The second ²D level of Fe²³⁺, by projecting the repulsion

Fe²³⁺ has three electrons around a clamped point nucleus of charge Z = 26. In the continuum, H = Σᵢ(pᵢ²/2 − 26/rᵢ) + Σᵢ<ⱼ 1/rᵢⱼ hartree. The sector ²D has spin 1/2, L = 2 and even parity, with multiplets at E₁ ≤ E₂ ≤ …. Enclose E₂.

Bounds and ranges are rounded outwards (lower ends down, upper ends up), with the blocks' levels rounded down. The shares kept and each step's gap come from the printed numbers.

Without repulsion the orbitals lie at −338/n², and ²D begins with 1s²3d at −713.556; 1s²4d at −697.125; 1s²5d at −689.52. So E₂ ≥ −697.125. As Z → ∞ the second level becomes 1s²4d. The hydrogenic Slater integrals of 1s²4d, in units of Z, are F⁰ = 5/8 for 1s²; F⁰ = 121973/1953125, G² = 32192/48828125 for 1s4d.

For a projector P on pair functions, Cauchy–Schwarz gives 1/r₁₂ ≥ P(P r₁₂ P)⁻¹P (Bazley). With a single function this replaces ⟨1/r₁₂⟩ by 1/⟨r₁₂⟩. At Z = 26 the three pairs of 1s²4d ²D are:
pair | number | ⟨1/r₁₂⟩ | ⟨r₁₂⟩ | share kept
1s² ¹S | 1 | F⁰ = 16.25 | 0.08413 | 73%
1s4d ³D | 3/2 | F⁰ − G²/5 = 1.620 | 0.8101 | 76%
1s4d ¹D | 1/2 | F⁰ + G²/5 = 1.627 | 0.8101 | 76%
Summed over pairs, that keeps 14.4 of a repulsion of 19.5.

Let P cover all pairs from 1s, 3d–4d, so that an electron outside this set feels no repulsion. Lower all omitted orbitals of each l to the first of them, written for instance ≥5d (Fox). This comparison Hamiltonian splits into blocks. The inner block, with all three in the set, has 20 states, starting at −696.559 and −682.591. The others have infinitely degenerate levels. Here are the lowest few, one for each symmetry of the core, which is named by its largest component:
1s² ¹S + ≥5d: −664.115 − 338/25 ≥ −677.635
1s + ≥2p, ≥2p: −338.000 − 338/4 − 338/4 ≥ −507.000
No such block undercuts −682.591, so E₂ ≥ −682.591.

Next we add hydrogenic shells or compact orbitals r^(l+j) exp(−52r), j = 0, 1, …, whose one-electron levels are also replaced by lower bounds. Compact (1,1) means one s and one p in all. At each step E₂ lies above the lesser of the two block columns, and below full CI in the same orbitals, all verified in interval arithmetic. Gaps are relative to 19.243, the best CI energy's rise above −697.125, and times leave out the integrals and the other moves.
step | added | states | inner block's second level | lowest other block | CI | gap | seconds | other moves tried, and their gaps
1 | 1s, 3d–4d | 20 | −682.591 | ¹S + ≥5d at −677.635 | −677.488 | 27% | 0.04 | –
2 | compact (1,1) | 38 | −679.538 | ¹S + ≥5d at −674.581 | −677.555 | 10% | 0.02 | 5d: 25%
3 | compact (2,2,1) | 148 | −678.939 | ¹S + ≥5d at −673.993 | −677.622 | 6.8% | 0.04 | 5d: 8.7%
4 | 5d | 252 | −678.795 | ¹S + ≥6d at −669.862 | −677.795 | 5.2% | 0.06 | compact (3,3,2,1): 5.7%; 4f: 6.8%
5 | compact (3,3,2,1) | 704 | −678.593 | ¹S + ≥6d at −669.692 | −677.816 | 4.0% | 0.09 | 6d: 4.8%; 4f: 5.2%
6 | compact (5,4,3,2) | 1706 | −678.463 | ¹S + ≥6d at −669.606 | −677.825 | 3.3% | 0.1 | 6d: 3.6%; 4f: 4.0%
7 | compact (7,6,5,4,3) | 7554 | −678.277 | ¹S + ≥6d at −669.511 | −677.842 | 2.3% | 0.6 | 6d: 2.9%; 4f: 3.3%
8 | 6d | 8694 | −678.238 | ¹S + ≥7d at −667.020 | −677.867 | 1.9% | 0.7 | 4f: 2.3%
9 | 7d | 9958 | −678.221 | ¹S + ≥8d at −665.404 | −677.877 | 1.8% | 0.8 | 4f: 1.9%
10 | 8d | 11356 | −678.211 | ¹S + ≥9d at −664.295 | −677.882 | 1.7% | 0.9 | 4f: 1.8%
Thus −678.211 ≤ E₂ ≤ −677.882, from step 10.

These diagnostics are uncertified, and use unrounded values. The last CI state's repulsion of 19.0 comes mainly from the pair symmetries below. The fourth column is the share that the projection misses in each step's own CI state. The last is how far the second inner level, whichever state that then is, falls if this symmetry's repulsion is dropped.
symmetry | pairs | repulsion | missed at steps 1–10 | fall
¹S | 1.00 | 15.9 | 27%, 6.6%, 3.4%, 3.4%, 2.5%, 1.9%, 1.3%, 1.3%, 1.3%, 1.3% | 15.9
³D | 1.50 | 2.28 | 21%, 21%, 20%, 11%, 8.9%, 6.4%, 2.9%, 2.1%, 1.8%, 1.6% | 2.25
¹D | 0.50 | 0.762 | 22%, 22%, 20%, 11%, 9.0%, 6.5%, 2.9%, 2.2%, 1.8%, 1.7% | 0.738
In all 0.26 is missed, 81% of it in ¹S pairs, against a last gap of 0.329. Traces aside, the CI state (in brackets, the inner block's) has 2.000 (2.000) s and 1.000 (1.000) d electrons, and in unscreened orbitals it includes 96.6% (97.1%) 1s²4d, 2.2% (1.7%) 1s²5d and 0.76% (0.65%) 1s²3d.

The ²D continuum starts at the lowest ¹S level of Fe²⁴⁺, which a separate calculation puts in [−659.91, −659.90]. So E₂ is bound by 17.97 to 18.32 hartree (488.9 to 498.6 eV). Step 10's other eigenvalues put E₁ in [−692.212, −691.897]. With the inner block's next level in place of its second, the lower bound on E₃ first clears −677.882 at step 1, with −677.635, and reaches −671.736 at step 10, which proves E₃ − E₂ ≥ 6.146.

Beyond first order, Δ = E₂ + (33/32)Z² − 0.74977Z lies in [−0.581, −0.251]. Projection and CI at other charges give:
Si¹¹⁺, Z = 14 (1s, 3d–8d + 25 compact): E₂ in [−192.055, −191.889], Δ in [−0.427, −0.260]
Ar¹⁵⁺, Z = 18 (1s, 3d–8d + 25 compact): E₂ in [−321.108, −320.885], Δ in [−0.479, −0.255]